Magnetization steps of spins 1/2 and 1 on a square trapezohedron

Sites 1…8 have spin s = 1; sites 9, 10 have spin s = 1/2. H = Σ J Sᵢ·Sⱼ over 16 bonds:
J = 1 on 1–2, 1–8, 1–9, 2–3, 2–10, 3–4, 3–9, 4–5, 4–10, 5–6, 5–9, 6–7, 6–10, 7–8, 7–9, 8–10
Bound the lowest energy E(S) of each total spin. With M the total Sᶻ, which M are provably the ground state's in H − hM?

Bounds on E(S) are rounded outwards (lower ones down, upper ones up), and the largest ε is rounded up. Gaps, steps and percentages come from the printed numbers.

The polarized state has E(9) = 8×1 + 8×0.5 = 12. A magnon Σ uᵢS⁻ᵢ lowers this by ε if εuᵢ = Σⱼ J sⱼ(uᵢ − uⱼ). Here Σⱼ J sⱼ is 2.5 on {1…8} and 4 on {9,10}, which leads to ε(ε − 5/2)²(ε − 9/2)(ε² − 5ε + 17/4)²(ε² − (17/2)ε + 16) = 0. The largest ε is the top root of ε² − (17/2)ε + 16, just under 5.6862. With each spin split into 2s spins 1/2, magnons are bosons whose hard cores and SᶻSᶻ repulsion (J > 0) only raise the energy, so E(9 − k) ≥ 12 − 5.6862k, and ε is the saturation field.

For S = 7, split H − (23/4)M into solvable pieces and their symmetry images, whose minima add up to a lower bound. S(A) sums the spins on the sites A, and a ⊗ b → c gives the sizes of two spins and of their sum. M′ is a piece's own M:
  S₁·S₂ − 2M′ is least at 1 ⊗ 1 → 1: −1 − 2×1 = −3; likewise S₁·S₈, S₂·S₃, S₃·S₄, S₄·S₅, S₅·S₆, S₆·S₇ and S₇·S₈
  (3/4) S₁·S₉ − (9/8)M′ is least at 1 ⊗ 1/2 → 1/2: (3/4)×(−1) − (9/8)×(1/2) = −21/16; likewise S₂·S₁₀, S₃·S₉, S₄·S₁₀, S₅·S₉, S₆·S₁₀, S₇·S₉ and S₈·S₁₀
  (1/8) S₉·S(1,3) − (5/16)M′ is least at 1/2 ⊗ 2 → 3/2: (1/8)×(−3/2) − (5/16)×(3/2) = −21/32 [8 images]
Bonds in several pieces get their full J: 3/4 + 2×1/8 = 1 on 1–9 (and bonds equivalent by symmetry). The pieces' fields total 2×2 + 9/8 + 2×5/16 = 23/4 on 1…8; 4×9/8 + 4×5/16 = 23/4 on 9, 10. The sum is −8×3 − 8×21/16 − 8×21/32 = −159/4, so at M = S, E(S) ≥ −159/4 + (23/4)S.

A moment bound minimizes ⟨H⟩ requiring only ⟨O†O⟩ ≥ 0 for spin polynomials O of a given degree (at degree 3, scalars and vectors on connected sites), and that S² acts as S(S+1) in the moments used. From degree 2 it also uses two facts about a sector's lowest state: ⟨[H, Sᵢ·Sⱼ×Sₖ]⟩ = 0, and ⟨[O, [H, O]]⟩ ≥ 0 for O = Σ c Sᵢ·Sⱼ. At S = 7 the sizes are 7 (<0.1 s), 88 (<0.1 s) and 412 (0.3 s) moments. Certified bounds on E(S), with the pieces retuned for each S:
S | multiplets | magnons ≥ | pieces ≥ | degree 1 ≥ | degree 2 ≥ | degree 3 ≥ | trial ≤
8 | 9 | 6.313 | 6.250 | −4.712 | 6.181 | 6.313 | 6.314
7 | 43 | 0.627 | 0.500 | −9.480 | 1.078 | 1.240 | 1.253
6 | 139 | −5.059 | −4.620 | −13.609 | −3.217 | −3.023 | −2.973
5 | 334 | −10.745 | −8.429 | −17.119 | −6.841 | −6.647 | −6.586
4 | 622 | −16.431 | −12.158 | −20.027 | −9.843 | −9.666 | −9.605
3 | 910 | −22.118 | −14.455 | −22.342 | −12.236 | −12.092 | −12.038
2 | 1030 | −27.804 | −16.500 | −24.073 | −14.031 | −13.922 | −13.879
1 | 835 | −33.490 | −16.500 | −25.224 | −15.224 | −15.145 | −15.116
0 | 323 | −39.176 | −16.500 | −25.798 | −15.806 | −15.745 | −15.737

Relative to the spectrum's width, about 12 + 15.737 = 27.737, the worst gaps to the trial energies are 85% for magnons (at S = 0), 9.4% for pieces (at S = 2), 40% for degree 1 (at S = 8), 0.92% for degree 2 (at S = 5) and 0.22% for degree 3 (at S = 4).

M = S is lowest wherever its trial energy − hS is below the lower bound − hS′ of every other spin S′. That proves these steps below saturation:
  M = 0 between h = 0 and −15.145 + 15.737 = 0.592
  M = 1 between h = −15.116 + 15.745 = 0.629 and −13.922 + 15.116 = 1.194
  M = 2 between h = −13.879 + 15.145 = 1.266 and −12.092 + 13.879 = 1.787
  M = 3 between h = −12.038 + 13.922 = 1.884 and −9.666 + 12.038 = 2.372
  M = 4 between h = −9.605 + 12.092 = 2.487 and −6.647 + 9.605 = 2.958
  M = 5 between h = −6.586 + 9.666 = 3.08 and −3.023 + 6.586 = 3.563
  M = 6 between h = −2.973 + 6.647 = 3.674 and 1.24 + 2.973 = 4.213
  M = 7 between h = 1.253 + 3.023 = 4.276 and 6.313 − 1.253 = 5.06
  M = 8 between h = 6.314 − 1.24 = 5.074 and 12 − 6.314 = 5.686
The widest of these, at 7/9 of the full M, spans 14% of the saturation field. The graph is bipartite, so Lieb–Mattis gives S = 0 at h = 0 without any numerics.